Bounds on the magnetization curve of the spin-1 Heisenberg antiferromagnet on a modulated simple cubic lattice, J = (1, 1, 2/3, 1/3)

Spins 1 sit on an infinite simple cubic lattice with a periodic pattern of couplings. Its 3D cell has four sites (A1, A2, B1, B2), and A2(−1,0,0) is A2 shifted by (−1,0,0) cells. Each cell's twelve bonds form four symmetry classes:
class 1, J₁ = 1: A1–A2, A1–A2(−1,0,0) (making chains)
class 2, J₂ = 1: A1–B2(0,0,1), A1–B2(−1,0,1), A2–B1(0,−1,0), A2–B1(1,−1,0) (making chains)
class 3, J₃ = 2/3: B1–B2, B1–B2(−1,0,0) (making chains)
class 4, J₄ = 1/3: A1–B1, A1–B1(0,−1,1), A2–B2, A2–B2(0,−1,1) (making chains)
H = Σ J Sᵢ·Sⱼ − h Σ Sᶻᵢ counts each bond once, with ħ = 1. Bound the ground-state energy per site e at every h ≥ 0, and the field h* at which all spins become polarized.

Decimal bounds and ranges are rounded outwards (lower ends down, upper ends up). Gaps and the trial energy's size come from the rounded bounds.

Let c₁, c₂, c₃, c₄ be the mean of ⟨S·S⟩ over each class, and m that of ⟨Sᶻ⟩, which by site letter is m = (1/2)m(A) + (1/2)m(B). Then e = (1/2)c₁ + c₂ + (1/3)c₃ + (1/3)c₄ − hm. A piece with total spin T has Tᶻ ≤ T, so any rising line under its levels, plotted against T, is an operator inequality in Tᶻ. Averaged over the piece's symmetry copies, it holds for these means in any state. S₁, S₂, … are a piece's spins as listed, and a sum of spins shares its letter with its quantum number.

The bond A1–A2 has levels −2, −1, 1 at T = 0, 1, 2, so c₁ ≥ max[−2, 2m(A) − 2, 4m(A) − 3].
The bond A1–B2(0,0,1) likewise gives c₂ ≥ max[−2, m(A) + m(B) − 2, 2m(A) + 2m(B) − 3].
The bond B1–B2 likewise gives c₃ ≥ max[−2, 2m(B) − 2, 4m(B) − 3].
The bond A1–B1 likewise gives c₄ ≥ max[−2, m(A) + m(B) − 2, 2m(A) + 2m(B) − 3].
(a) On the square {A1, A1(1,0,0), A2, B2(0,0,1)} (opposite corners first), K = S₁+S₂, L = S₃+S₄ and T = K+L give K·L = (1/2)T(T+1) − (1/2)L(L+1) − (1/2)K(K+1). Its lowest level for each T is −6, −5, −3, 0, 4 at T = 0, 1, 2, 3, 4, and Tᶻ averages to 3m(A) + m(B). So
  2c₁ + 2c₂ ≥ max[−6, 3m(A) + m(B) − 6, 6m(A) + 2m(B) − 7, 9m(A) + 3m(B) − 9, 12m(A) + 4m(B) − 12].
(b) On the six-arm star {B1, A1, B2, A2(0,1,0), B2(−1,0,0), A1(0,1,−1), A2(−1,1,0)}, K = S₂+…+S₇ and T = S₁+K give S₁·K = (1/2)T(T+1) − (1/2)K(K+1) − 1. Its lowest level for each T is −2, −3, −4, −5, −6, −7, −1, 6 at T = 0, 1, 2, 3, 4, 5, 6, 7, and Tᶻ averages to 4m(A) + 3m(B). So
  2c₂ + 2c₃ + 2c₄ ≥ max[−7, 24m(A) + 18m(B) − 37, 28m(A) + 21m(B) − 43].
(c) The square {A1, A2(0,1,0), B1, B2(0,0,1)} (opposite corners first) has the levels of (a), and Tᶻ averages to 2m(A) + 2m(B). So
  2c₂ + 2c₄ ≥ max[−6, 2m(A) + 2m(B) − 6, 4m(A) + 4m(B) − 7, 6m(A) + 6m(B) − 9, 8m(A) + 8m(B) − 12].
(d) On the four-arm star {A1, A2, A2(−1,0,0), B2(0,0,1), B2(−1,0,1)}, K = S₂+S₃+S₄+S₅ and T = S₁+K give S₁·K = (1/2)T(T+1) − (1/2)K(K+1) − 1. Its lowest level for each T is −2, −3, −4, −5, −1, 4 at T = 0, 1, 2, 3, 4, 5, and Tᶻ averages to 3m(A) + 2m(B). So
  2c₁ + 2c₂ ≥ max[−5, 12m(A) + 8m(B) − 17, 15m(A) + 10m(B) − 21].

Minimizing e under these, with c₁ ≤ 1, c₂ ≤ 1, c₃ ≤ 1, c₄ ≤ 1, |m(A)| ≤ 1 and |m(B)| ≤ 1, gives a broken line:
h | optimal c₁, c₂, c₃, c₄ | optimal m(A), m(B) | e ≥
0 to 1/3 | −1/2, −2, −1/2, −1 | 1/2, −1/2 | −11/4
1/3 to 11/3 | −11/10, −7/5, −6/5, −9/10 | 1/5, 2/5 | −53/20 − (3/10)h
11/3 to 14/3 | −7/6, −4/3, −1, −5/6 | 1/6, 1/2 | −91/36 − (1/3)h
14/3 to 20/3 | −1/2, −1, −1, −1/2 | 1/2, 1/2 | −7/4 − (1/2)h
20/3 to 43/6 | −7/6, −1/3, 1, −1/6 | 1/3, 1 | −23/36 − (2/3)h
43/6 to 47/6 | −3/4, 0, 1, 0 | 1/2, 1 | −1/24 − (3/4)h
47/6 to 28/3 | −1/3, 1/3, 1, 1/3 | 2/3, 1 | 11/18 − (5/6)h
above 28/3 | 1, 1, 1, 1 | 1, 1 | 13/6 − h
As e is concave in h, and its slope is at least −1, only the corners need proof, each by a positive combination of the inequalities. For example:
  h = 0: e = (1/6)c₂ + (1/3)(c₂ + c₃ + c₄) + (1/2)(c₁ + c₂) ≥ −1/3 − 7/6 − 5/4 = −11/4
  h = 20/3: e = (1/6)(c₂ − 2m(A) − 2m(B)) + (1/3)(c₃ − 4m(B)) + (1/6)(c₁ + c₂ − 3m(A) − m(B)) + (1/6)(2c₁ + 2c₂ − 9m(A) − 3m(B)) + (1/3)(c₂ + c₄ − 3m(A) − 3m(B)) ≥ −1/2 − 1 − 7/12 − 3/2 − 3/2 = −61/12
  h = 28/3: e = (2/3)(−m(B)) + (1/2)(c₁ − 4m(A)) + (c₂ − 2m(A) − 2m(B)) + (1/3)(c₃ − 4m(B)) + (1/3)(c₄ − 2m(A) − 2m(B)) ≥ −2/3 − 3/2 − 3 − 1 − 1 = −43/6

Trial states give upper bounds. In the cone state the spins have azimuth 0° at A1, 180° at A2, 180° at B1, 0° at B2, advancing by 0°, 180° and 180° per cell along the axes, and one polar angle θ. So e ≤ −(13/6) sin²θ + (13/6) cos²θ − h cos θ, which is least at cos θ = (3/26)h, up to 1.
State 1 has all spins up: c₁ = 1, c₂ = 1, c₃ = 1, c₄ = 1 and m = 1, so e ≤ 13/6 − h.

The pieces are added one at a time below. Gaps are relative to 2.166, the size of the trial energy at h = 0. The last column is what the inequalities allow once e is at most the trial energy, before that is rounded.
h | e ≥ from bonds | with (a) | with (b) | with (c) | with (d) | e ≤ | gap | m over its saturated value
0 | −4.334 | −3.834 | −3.000 | −3.000 | −2.750 | −2.166 (cone) | 27% | ≤ 0.42
2 | −4.334 | −3.834 | −3.365 | −3.298 | −3.250 | −2.397 (cone) | 39% | ≤ 0.58
4 | −4.334 | −4.028 | −4.011 | −3.862 | −3.862 | −3.089 (cone) | 36% | 0.09 to 0.74
6 | −5.167 | −4.917 | −4.917 | −4.750 | −4.750 | −4.243 (cone) | 23% | 0.26 to 0.88
8 | −6.167 | −6.056 | −6.056 | −6.056 | −6.056 | −5.858 (cone) | 9.1% | 0.58 to 0.99

Above h = 28/3 the lower bound equals the polarized state's energy, so h* ≤ 28/3. The cone is lower than that state up to h = 26/3. Small tilts εu, with u = −4, 4, 3, −3 on A1, A2, B1, B2 and reversed with each step along the second or third axis, do better. As Σ(uᵢ − uⱼ)² is 128, 196, 72 and 196 by class, they change a cell's energy by ε²/2 times hΣSᵢuᵢ² − ΣJSᵢSⱼ(uᵢ − uⱼ)² = 50h − 1312/3, which is negative for h < 656/75. So 8.746 ≤ h* ≤ 9.334.